Ground state of a quantum graph with one independent loop and four Dirichlet ends

The wires are AB, CF, EH, CO of length 1; AC, BD, DE, DF, EG, AO, BO, FO of length 2. On each, the Hamiltonian is −d²/dx². At an end marked O, ψ = 0. At the vertices A to H, ψ is continuous and its outgoing slopes add up to zero. Bound the lowest level λ₁.

Bounds are rounded outwards (lower ones down, upper ones up), and the tabulated energies are rounded up. Gaps come from the printed bounds.

The total length is 20, and cutting DE, EG or EH would isolate a part from O, so rearrangement onto an interval with one free end gives λ₁ ≥ π²/1600 ≥ 0.00616.

The torsion function w solves −w″ = 1. Its vertex values, named after the vertices, obey Σ(own − neighbour's)/ℓ = Σℓ/2, summed over a vertex's wires, of lengths ℓ:

4A − 2B − C = 5
−2A + 4B − D = 5
−A + 5C − 2F = 4
−B + 3D − E − F = 6
−D + 4E − G − 2H = 5
−2C − D + 4F = 5
−E + G = 2
−2E + 2H = 1

So (A, B, C, D, E, F, G, H) = (766, 952, 590, 1706, 2618, 864, 2846, 2675)/114.

wire | ℓ | w, with x from the first end | maximum | ∫w | ∫w²
AB | 1 | 383/57 + 81x/38 − x²/2 | 8.351 at B | 7.6184 | 58.2636
AC | 2 | 383/57 + 13x/57 − x²/2 | 6.745 at x = 13/57 | 12.5614 | 79.3361
BD | 2 | 476/57 + 491x/114 − x²/2 | 14.96 at D | 23.9825 | 294.9145
CF | 1 | 295/57 + 331x/114 − x²/2 | 144/19 at F | 6.4605 | 42.2212
DE | 2 | 853/57 + 5x − x²/2 | 22.96 at E | 38.5965 | 755.5557
DF | 2 | 853/57 − 307x/114 − x²/2 | 14.96 at D | 441/19 | 278.5008
EG | 2 | 1309/57 + 2x − x²/2 | 24.965 at G | 48.5965 | 1181.5206
EH | 1 | 1309/57 + x − x²/2 | 23.46 at H | 23.2982 | 542.8305
AO | 2 | 383/57 − 269x/114 − x²/2 | 6.719 at A | 7.3860 | 34.8455
BO | 2 | 476/57 − 181x/57 − x²/2 | 8.351 at B | 9.0175 | 52.3254
CO | 1 | 295/57 − 533x/114 − x²/2 | 5.175 at C | 2.6711 | 9.3680
FO | 2 | 144/19 − 53x/19 − x²/2 | 144/19 at F | 8.2456 | 43.6129

For a positive function, the least value of −w″/w is a lower bound (Barta), so λ₁ ≥ 1/max w ≥ 0.04005. As a trial state, w gives λ₁ ≤ ∫w/∫w² ≈ 211.645/3373.29, at most 0.06275.

A bound on λ₂ comes from the trace of the Green function. Between vertices it is the inverse R of the conductance matrix, and 114R has the lower triangle

A: 92
B: 56 101
C: 28 22 68
D: 40 64 32 176
E: 40 64 32 176 404
F: 24 27 42 60 60 93
G: 40 64 32 176 404 60 632
H: 40 64 32 176 404 60 404 518

Setting ψ = 0 at all vertices lowers no level, and reduces Σ1/λₙ by T = Σℓ(Rᵤᵤ + Rᵤᵥ + Rᵥᵥ)/3 = (249 + 376 + 682 + 203 + 1512 + 658 + 2880 + 1326 + 184 + 202 + 68 + 186)/342 = 1421/57. It leaves the lowest levels π²/4 and π²/4. So 1/λ₁ ≤ T + 4/π², or λ₁ ≥ 0.03947, and 1/λ₂ ≤ T + 8/π² − 1/0.06275, or λ₂ ≥ 0.101.

The energy of w is 211.645/3373.29 ≈ 0.062741, and its variance is 20/3373.29 − 0.062741² ≈ 0.0019925. Temple's bound is 0.062741 − 0.0019925/(0.101 − 0.062741), so λ₁ ≥ 0.01066, no better than Barta's 0.04005. Each further step solves −v″ = w and replaces w by v. The table gives its energy and variance, and Temple's bound both with λ₂ ≥ 0.101 and with λ₂ ≥ 0.274, which an exact count of levels proves.

step | upper | variance | lower, with 0.101 | with 0.274 | smaller gap/upper | time so far
1 | 0.0627413 | 0.0019925 | 0.01066 | 0.05330 | 15% | <1 ms
2 | 0.056981 | 5.44×10⁻⁵ | 0.05574 | 0.05673 | 0.44% | 2 ms
3 | 0.056747 | 2.3×10⁻⁶ | 0.056695 | 0.056736 | 0.019% | 3 ms
4 | 0.05673675 | 9.62×10⁻⁸ | 0.05673457 | 0.05673630 | 0.00079% | 5 ms